A lower bound worked in full for H₂CPH⁺ with its H1–C–P–H3 dihedral at 0°, (3e, 3o)

The model geometry is C1, with these bond lengths in Å: C–P 1.71; C–H1 1.10; C–H2 1.09; P–H3 1.43. Angles: H1–C–P 121°, H2–C–P 122°, H3–P–C 101°. Dihedrals: H1–C–P–H3 41°, H2–C–P–H3 −150°. From there the two halves turn rigidly about C–P, until the dihedral H1–C–P–H3 is 0°. H is the Coulomb Hamiltonian of 3 electrons in the 3 natural orbitals of a doublet CASSCF/def2-SVP solution, with 10 inner orbitals kept full.

Orbitals (main atomic weights):
1: on P; P 3s 51%, P 3p 44%
2: π(C–P); C 2p 61%, P 3p 36%
3: π*(C–P); P 3p 50%, C 2p 24%, non-valence 26%

With E_pq = Σ_σ a†_pσ a_qσ, and leaving out the constant energy of the nuclei and inner orbitals, H = Σ h_pq E_pq + ½ Σ (pq|rs)(E_pq E_rs − δ_qr E_ps). The integrals below, rounded to whole millihartrees (mEh), define this finite model, whose lower bounds say nothing about the continuum. Those not related to them by permutation symmetry are zero.
h₁₁ = −1556, h₂₂ = −1266, h₃₃ = −1141, h₁₂ = −7, h₁₃ = 5, h₂₃ = −135
(11|11) = 523, (22|22) = 420, (33|33) = 470, (11|22) = 299, (11|33) = 466, (22|33) = 341
(12|12) = 18, (13|13) = 103, (23|23) = 74
(11|12) = 6, (11|13) = −6, (11|23) = 86, (12|13) = 39, (12|22) = −2, (12|23) = 6, (12|33) = 4, (13|22) = 5, (13|23) = 1, (13|33) = −4, (22|23) = −46, (23|33) = 64

Enclose its lowest doublet energy E by a trial state and a certificate short enough to check.

Energy bounds are rounded outwards (lower ones down, upper ones up), and floors on eigenvalues and the certificate's constant are rounded down. Gaps come from the printed energies.

The determinant Φ with occupations |210⟩ has E₀ = 2h₁₁ + h₂₂ + (11|11) + 2(11|22) − (12|12) = −3275. These orthogonal functions have its spin:
E₃₁²Φ/2, with coupling to Φ (13|13) = 103, lies −2h₁₁ + 2h₃₃ − (11|11) + (33|33) − 2(11|22) + 2(22|33) + (12|12) − (23|23) = 805 above it
E₂₁E₃₁Φ, with coupling to Φ (12|13) = 39, lies −2h₁₁ + h₂₂ + h₃₃ − (11|11) + (22|22) − 2(11|22) + 2(22|33) + (12|12) − (23|23) = 630 above it
On Φ and these, H − E₀ has the lower triangle [0; 103, 805; 39, −117, 630]. The coefficients 1, −0.14, −0.09 give E ≤ −3275 − 17.9274/1.0277 ≤ −3292.44. Full CI, which is numerically exact, gives E ≤ −3292.680, so the correlation energy E₀ − E is 17.680 mEh.

On 3 electrons, H is a sum over pairs of K = (h + h′)/2 + v, where h and h′ act on the pair's two electrons and v is their repulsion. A doublet has on average 1.5 singlet and 1.5 triplet pairs. Each costs at least K's lowest eigenvalue for its spin (the D condition). The normalized pair 11 has 2×(−1556)/2 + 523 = −1033.0, and 12 has (−1556 − 1266)/2 + 299 ± 18. Here are K's blocks, as rounded lower triangles, each with a floor on its eigenvalues that was proved by exact elimination.
Singlet 11, 12, 13, 22, 23, 33: [−1033.0; 3.5, −1094.0; −4.9, 57.5, −779.5; 18.0, −7.8, 8.5, −846.0; 55.2, 13.5, 1.5, −160.5, −788.5; 103.0, 1.4, −2.1, 74.0, −4.9, −671.0] ≥ −1105.0
Triplet 12, 13, 23: [−1130.0; −20.5, −985.5; −1.5, −0.5, −936.5] ≥ −1132.9
So E ≥ −1.5×1105.0 − 1.5×1132.9 ≥ −3356.9, a gap of 363% of the correlation energy.

Holes give the Q condition. The full shell has the Fock elements F₁₁ = −1556 + 523 + 2×299 − 18 + 2×466 − 103 = 376, F₂₂ = −1266 + 420 + 2×299 − 18 + 2×341 − 74 = 342, F₃₃ = −1141 + 470 + 2×466 − 103 + 2×341 − 74 = 766, F₁₂ = 4, F₁₃ = −1 and F₂₃ = 16, and the energy tr(h + F) = −2479. Its 3 holes have −F for h and the same repulsion, and form 1.5 singlet and 1.5 triplet pairs.
Singlet 11, 12, 13, 22, 23, 33: [147.0; 5.7, −42.0; −7.8, 117.0, −2.0; 18.0, −5.7, 8.5, 78.0; 55.2, 11.5, 3.0, −76.4, −139.0; 103.0, 1.4, −4.9, 74.0, 79.2, −296.0] ≥ −360.6
Triplet 12, 13, 23: [−78.0; 39.0, −208.0; 0.5, 1.0, −287.0] ≥ −287.1
So E ≥ −2479 − 1.5×360.6 − 1.5×287.1 ≥ −3450.6, a gap of 893%.

Subtracting squares first does better. Let γ_pq = ⟨E_pq⟩ and Γ_pq,rs = Σ_στ ⟨a†_pσ a†_qτ a_sτ a_rσ⟩ = Γ_qp,sr = Γ_rs,pq in a real state, so that ⟨H⟩ = Σ h_pq γ_pq + ½ Σ (pr|qs) Γ_pq,rs. ‖B‖² is ⟨B†B⟩ summed over any spin components, P†_pq = a†_p↑a†_q↓ + a†_q↑a†_p↓ (one term if p = q), and σ_pq = a†_p σ a_q with Pauli's matrices.
s₁ = ‖P†₁₁ + 0.14P†₃₃ + 0.08P†₂₂ + 0.08P†₂₃‖² = 1.0388 − γ₁₁ − 0.0128γ₂₂ − 0.026γ₃₃ − 0.0352γ₂₃ + 0.5Γ₁₁,₁₁ + 0.0032Γ₂₂,₂₂ + 0.0064Γ₂₃,₂₃ + 0.0064Γ₂₃,₃₂ + 0.0098Γ₃₃,₃₃ + 0.08Γ₁₁,₂₂ + 0.16Γ₁₁,₂₃ + 0.14Γ₁₁,₃₃ + 0.0128Γ₂₂,₂₃ + 0.0112Γ₂₂,₃₃ + 0.0224Γ₂₃,₃₃
s₂ = ‖P†₁₃ + 0.69P†₁₂ − 0.03P†₁₁ − 0.02P†₃₃‖² = 2.9535 − 1.477γ₁₁ − 0.4761γ₂₂ − 1.0004γ₃₃ + 0.0414γ₁₂ + 0.1γ₁₃ − 1.38γ₂₃ + 0.00045Γ₁₁,₁₁ + 0.4761Γ₁₂,₁₂ + 0.4761Γ₁₂,₂₁ + Γ₁₃,₁₃ + Γ₁₃,₃₁ + 0.0002Γ₃₃,₃₃ − 0.0414Γ₁₁,₁₂ − 0.06Γ₁₁,₁₃ + 0.0006Γ₁₁,₃₃ + 1.38Γ₁₂,₁₃ + 1.38Γ₁₂,₃₁ − 0.0276Γ₁₂,₃₃ − 0.04Γ₁₃,₃₃
s₃ = ‖P†₁₁ + 0.4P†₁₂ − 0.25P†₁₃ + 0.13P†₃₃‖² = 1.4619 − 1.2225γ₁₁ − 0.16γ₂₂ − 0.0794γ₃₃ − 0.8γ₁₂ + 0.565γ₁₃ + 0.2γ₂₃ + 0.5Γ₁₁,₁₁ + 0.16Γ₁₂,₁₂ + 0.16Γ₁₂,₂₁ + 0.0625Γ₁₃,₁₃ + 0.0625Γ₁₃,₃₁ + 0.00845Γ₃₃,₃₃ + 0.8Γ₁₁,₁₂ − 0.5Γ₁₁,₁₃ + 0.13Γ₁₁,₃₃ − 0.2Γ₁₂,₁₃ − 0.2Γ₁₂,₃₁ + 0.104Γ₁₂,₃₃ − 0.065Γ₁₃,₃₃
s₄ = ‖σ₁₃ − 0.14σ₃₁ − 0.08σ₂₁ − 0.04σ₂₂‖² = 0.078γ₁₁ + 0.0048γ₂₂ + 3γ₃₃ + 0.0192γ₁₂ − 0.0128Γ₁₂,₁₂ − 0.0064Γ₁₂,₂₁ − 2.0392Γ₁₃,₁₃ − 1.0196Γ₁₃,₃₁ − 0.0048Γ₂₂,₂₂ + 0.48Γ₁₁,₂₃ + 0.84Γ₁₁,₃₃ − 0.0448Γ₁₂,₁₃ − 0.0192Γ₁₂,₂₂ + 0.1376Γ₁₂,₂₃ − 0.0224Γ₁₂,₃₁ + 0.0688Γ₁₂,₃₂
s₅ = ‖P†₂₂ − 0.07P†₁₁ − 0.02P†₂₃ − 0.01P†₃₃‖² = 1.0058 − 0.0049γ₁₁ − 1.0004γ₂₂ − 0.0005γ₃₃ + 0.0396γ₂₃ + 0.00245Γ₁₁,₁₁ + 0.5Γ₂₂,₂₂ + 0.0004Γ₂₃,₂₃ + 0.0004Γ₂₃,₃₂ + 0.00005Γ₃₃,₃₃ − 0.07Γ₁₁,₂₂ + 0.0028Γ₁₁,₂₃ + 0.0007Γ₁₁,₃₃ − 0.04Γ₂₂,₂₃ − 0.01Γ₂₂,₃₃ + 0.0004Γ₂₃,₃₃

In ⟨H⟩ − 235.1s₁ − 54.9s₂ − 12s₃ − 39s₄ − 23.1s₅, these coefficients change:
constant: −1.0388×235.1 − 2.9535×54.9 − 1.4619×12 − 1.0058×23.1 ≥ −447.15
γ₁₁: −1556 + 235.1 + 1.477×54.9 + 1.2225×12 − 0.078×39 + 0.0049×23.1 ≈ −1228.07
γ₂₂: −1266 + 0.0128×235.1 + 0.4761×54.9 + 0.16×12 − 0.0048×39 + 1.0004×23.1 ≈ −1212.01
γ₃₃: −1141 + 0.026×235.1 + 1.0004×54.9 + 0.0794×12 − 3×39 + 0.0005×23.1 ≈ −1196
γ₁₂: −14 − 0.0414×54.9 + 0.8×12 − 0.0192×39 ≈ −7.42
γ₁₃: 10 − 0.1×54.9 − 0.565×12 = −2.27
γ₂₃: −270 + 0.0352×235.1 + 1.38×54.9 − 0.2×12 − 0.0396×23.1 ≈ −189.28
Γ₁₁,₁₁: 261.5 − 0.5×235.1 − 0.00045×54.9 − 0.5×12 − 0.00245×23.1 ≈ 137.87
Γ₁₂,₁₂: 299 − 0.4761×54.9 − 0.16×12 + 0.0128×39 ≈ 271.44
Γ₁₂,₂₁: 18 − 0.4761×54.9 − 0.16×12 + 0.0064×39 ≈ −9.81
Γ₁₃,₁₃: 466 − 54.9 − 0.0625×12 + 2.0392×39 ≈ 489.88
Γ₁₃,₃₁: 103 − 54.9 − 0.0625×12 + 1.0196×39 ≈ 87.11
Γ₂₂,₂₂: 210 − 0.0032×235.1 + 0.0048×39 − 0.5×23.1 ≈ 197.88
Γ₂₃,₂₃: 341 − 0.0064×235.1 − 0.0004×23.1 ≈ 339.49
Γ₂₃,₃₂: 74 − 0.0064×235.1 − 0.0004×23.1 ≈ 72.49
Γ₃₃,₃₃: 235 − 0.0098×235.1 − 0.0002×54.9 − 0.00845×12 − 0.00005×23.1 ≈ 232.58
Γ₁₁,₁₂: 12 + 0.0414×54.9 − 0.8×12 ≈ 4.67
Γ₁₁,₁₃: −12 + 0.06×54.9 + 0.5×12 ≈ −2.71
Γ₁₁,₂₂: 18 − 0.08×235.1 + 0.07×23.1 ≈ 0.81
Γ₁₁,₂₃: 78 − 0.16×235.1 − 0.48×39 − 0.0028×23.1 ≈ 21.6
Γ₁₁,₃₃: 103 − 0.14×235.1 − 0.0006×54.9 − 0.13×12 − 0.84×39 − 0.0007×23.1 ≈ 35.72
Γ₁₂,₁₃: 172 − 1.38×54.9 + 0.2×12 + 0.0448×39 ≈ 100.39
Γ₁₂,₂₂: −4 + 0.0192×39 ≈ −3.25
Γ₁₂,₂₃: 12 − 0.1376×39 ≈ 6.63
Γ₁₂,₃₁: 78 − 1.38×54.9 + 0.2×12 + 0.0224×39 ≈ 5.51
Γ₁₂,₃₂: 10 − 0.0688×39 ≈ 7.32
Γ₁₂,₃₃: 2 + 0.0276×54.9 − 0.104×12 ≈ 2.27
Γ₁₃,₃₃: −8 + 0.04×54.9 + 0.065×12 ≈ −5.02
Γ₂₂,₂₃: −92 − 0.0128×235.1 + 0.04×23.1 ≈ −94.09
Γ₂₂,₃₃: 74 − 0.0112×235.1 + 0.01×23.1 ≈ 71.6
Γ₂₃,₃₃: 128 − 0.0224×235.1 − 0.0004×23.1 ≈ 122.72
Sharing each, unrounded, among its equal moments gives new integrals, and a new K.
Singlet 11, 12, 13, 22, 23, 33: [−952.33; 0.68, −958.41; −2.72, 5.63, −635.04; 0.81, −4.92, 8.49, −816.24; 15.27, 6.41, 3.14, −133.45, −792.03; 35.72, 1.60, −4.36, 71.60, 19.86, −730.84] ≥ −958.85
Triplet 12, 13, 23: [−938.79; 0.12, −809.27; 0.23, 1.14, −937.01] ≥ −938.82
So E ≥ −447.15 − 1.5×958.85 − 1.5×938.82 ≥ −3293.66, a gap of 5.5%, and with the short trial state −3293.66 ≤ E ≤ −3292.44.

What each square buys, with the weights optimized afresh each time:
square | E ≥ with those up to it | E ≥ with all but it
s₁ | −3322.8 | −3315.5
s₂ | −3300.7 | −3315.1
s₃ | −3296.8 | −3298.6
s₄ | −3294.0 | −3296.8
s₅ | −3293.7 | −3294.0

A semidefinite program over all squares of aa, a†a† and a†a (DQG) certifies −3293.107 (a gap of 2.4%, in 0.01 s). Adding T1 and T2′, the sums of two squares of cubic operators whose three-electron terms cancel, gives −3292.681 (exact but for rounding).